Certified bond orders and spin correlations of an acyclic C₁₂H₁₄ hydrocarbon in the Hubbard model

The molecule is C₁₂H₁₄, with the SMILES C=CC=CC=CC=C(C=C)C=C. Its 12 carbons, numbered in that order, have one π orbital each, and the 11 bonds are 1–2–…–10, 11–12 and 8–11. The Hamiltonian is H = −Σ tᵢⱼhᵢⱼ + U Σ nᵢ↑nᵢ↓, where hᵢⱼ = Σσ (c†ᵢσ cⱼσ + h.c.) hops along a bond. The hopping tᵢⱼ is 0.9 on 2–3, 4–5, 6–7, 8–9 and 8–11, and 1.1 on the other bonds, with U = 6.

Consider the lowest state of this finite lattice model with 12 π electrons and total spin S = Sᶻ = 0, or the equal mixture if there are several. We bound its expectation values of 12 local operators X, such as h₉,₁₀, n₁↑n₁↓ and S₉·S₁₀. A bond's order is ⟨hᵢⱼ⟩/2.

Bounds are rounded outwards (lower ones down, upper ones up, after a tiny safety margin that can shift even round values). Ratios and percentages come from the printed numbers.

The Hückel levels are ±2.035, ±1.789, ±1.376, ±1.100, ±0.850 and ±0.378, so 12 free electrons close a shell below a gap of 0.756. Atom by atom, the frontier orbitals are (0.34, 0.12, −0.37, −0.22, 0.36, 0.30, −0.31, −0.36, 0.11, 0.33, 0.11, 0.33) at −0.378 and (0.34, −0.12, −0.37, 0.22, 0.36, −0.30, −0.31, 0.36, 0.11, −0.33, 0.11, −0.33) at 0.378. A Lanczos vector of spin 0 over 853,776 determinants shows that the lowest singlet has ⟨H⟩ ≤ −5.1440, against −3.6735 for the best determinant found, a correlation energy of 1.4705. So that singlet's ⟨X⟩ lies between the least and greatest values over all moments that obey its ceiling on ⟨H⟩, make ⟨A†B⟩ a positive semidefinite matrix, and have ⟨A†Z⟩ = 0 for Z = Σnᵢ − 12 and the total Sᶻ and S⁺. They are also invariant under spin rotations, particle–hole conjugation and the symmetry (9↔11, 10↔12). A and B run over 1, cᵢσ, nᵢ, nᵢ↑nᵢ↓, cᵢ↑cᵢ↓ and the spins Sᵢ and the families below, together with adjoints, spin-rotated images and i ↔ j.

level | added | moments | ⟨H⟩ ≥ | room under the ceiling | room/correlation energy | seconds for all X
1 | nᵢ↓cᵢ↑ on the 12 atoms | 296 | −6.0586 | 0.9146 | 62% | 1.8
2 | Sᶻᵢcⱼ↑ + S⁻ᵢcⱼ↓ on the 11 bonds; Sᶻᵢcₖ↑ + S⁻ᵢcₖ↓ on the 11 pairs i, k two bonds apart | 862 | −5.3067 | 0.1627 | 11% | 13
3 | three-site density matrices, ρ ⪰ 0 on the 11 connected triples; nᵢcⱼ↑ on the 11 bonds; Sᵢ×Sⱼ on the 11 bonds; c†ᵢσ cⱼσ′ and cᵢσ cⱼσ′ on the 11 bonds | 1816 | −5.2431 | 0.0991 | 6.7% | 100
4 | stationarity conditions, ⟨[H, A†B]⟩ = 0, true of any eigenstate, for A and B of the form cᵢ↑ or nᵢ↓cᵢ↑ | 1870 | −5.1943 | 0.0503 | 3.4% | 120

Each end of each interval on ⟨X⟩ has its own verified certificate.

X | free electrons | level 1 | level 2 | level 3 | level 4 | symmetry-averaged trial state
h₁₂ | 1.814 | [−0.23, 1.91] | [0.55, 1.55] | [0.700, 1.474] | [0.991, 1.182] | 1.142
h₂₃ | 0.823 | [−0.48, 1.71] | [0.06, 1.06] | [0.130, 0.898] | [0.261, 0.635] | 0.431
h₃₄ | 1.652 | [−0.27, 1.85] | [0.54, 1.51] | [0.669, 1.430] | [0.910, 1.176] | 1.105
h₄₅ | 0.888 | [−0.48, 1.72] | [0.12, 1.08] | [0.177, 0.940] | [0.268, 0.664] | 0.443
h₈₉ | 0.759 | [−0.12, 1.29] | [0.17, 0.84] | [0.220, 0.746] | [0.315, 0.574] | 0.425
h₉,₁₀ | 1.837 | [0.19, 1.75] | [0.75, 1.44] | [0.838, 1.381] | [1.045, 1.178] | 1.145
h₉,₁₀ − h₈₉ | 1.078 | [−0.81, 1.55] | [0.06, 1.13] | [0.204, 1.051] | [0.476, 0.861] | 0.720
n₁↑n₁↓ | 0.250 | [−0.01, 0.23] | [0.012, 0.102] | [0.0186, 0.0894] | [0.0419, 0.0529] | 0.0484
n₈↑n₈↓ | 0.250 | [0.00, 0.26] | [0.029, 0.129] | [0.0370, 0.1152] | [0.0606, 0.0793] | 0.0706
S₁·S₃ | 0.000 | [−0.75, 0.75] | [−0.27, 0.22] | [−0.100, 0.207] | [−0.026, 0.188] | 0.103
S₈·S₉ | −0.054 | [−0.74, 0.74] | [−0.36, 0.05] | [−0.310, 0.015] | [−0.256, −0.026] | −0.122
S₉·S₁₀ | −0.316 | [−0.75, 0.75] | [−0.70, −0.44] | [−0.682, −0.501] | [−0.659, −0.557] | −0.633

Level 1 proves that the interaction lowers ⟨n₁↑n₁↓⟩. Level 2 proves that bond 9–10 has a higher order than 8–9, that the interaction lowers ⟨S₉·S₁₀⟩ and that the interaction lowers ⟨n₈↑n₈↓⟩. No level proves that the spins on atoms 1 and 3 are ferromagnetically correlated, as in the trial state. Subtracting level 4's intervals of h₉,₁₀ and h₈₉ would give [0.471, 0.863], about the same as bounding the difference itself. Stationarity narrows the intervals by 29% for S₈·S₉ up to 84% for n₁↑n₁↓.

A worse trial state raises the ceiling. At level 3 the interval for h₈₉ then grows like this:

ceiling raised by | room | interval | width/√room
0 | 0.0991 | [0.220, 0.746] | 1.7
0.1 | 0.1991 | [0.121, 0.855] | 1.6
0.3 | 0.3991 | [−0.009, 1.001] | 1.6
1 | 1.0991 | [−0.292, 1.257] | 1.5

From the first row to the third, the width goes as the room to the power 0.47, near the ½ expected if the least energy at fixed ⟨X⟩ is quadratic in ⟨X⟩.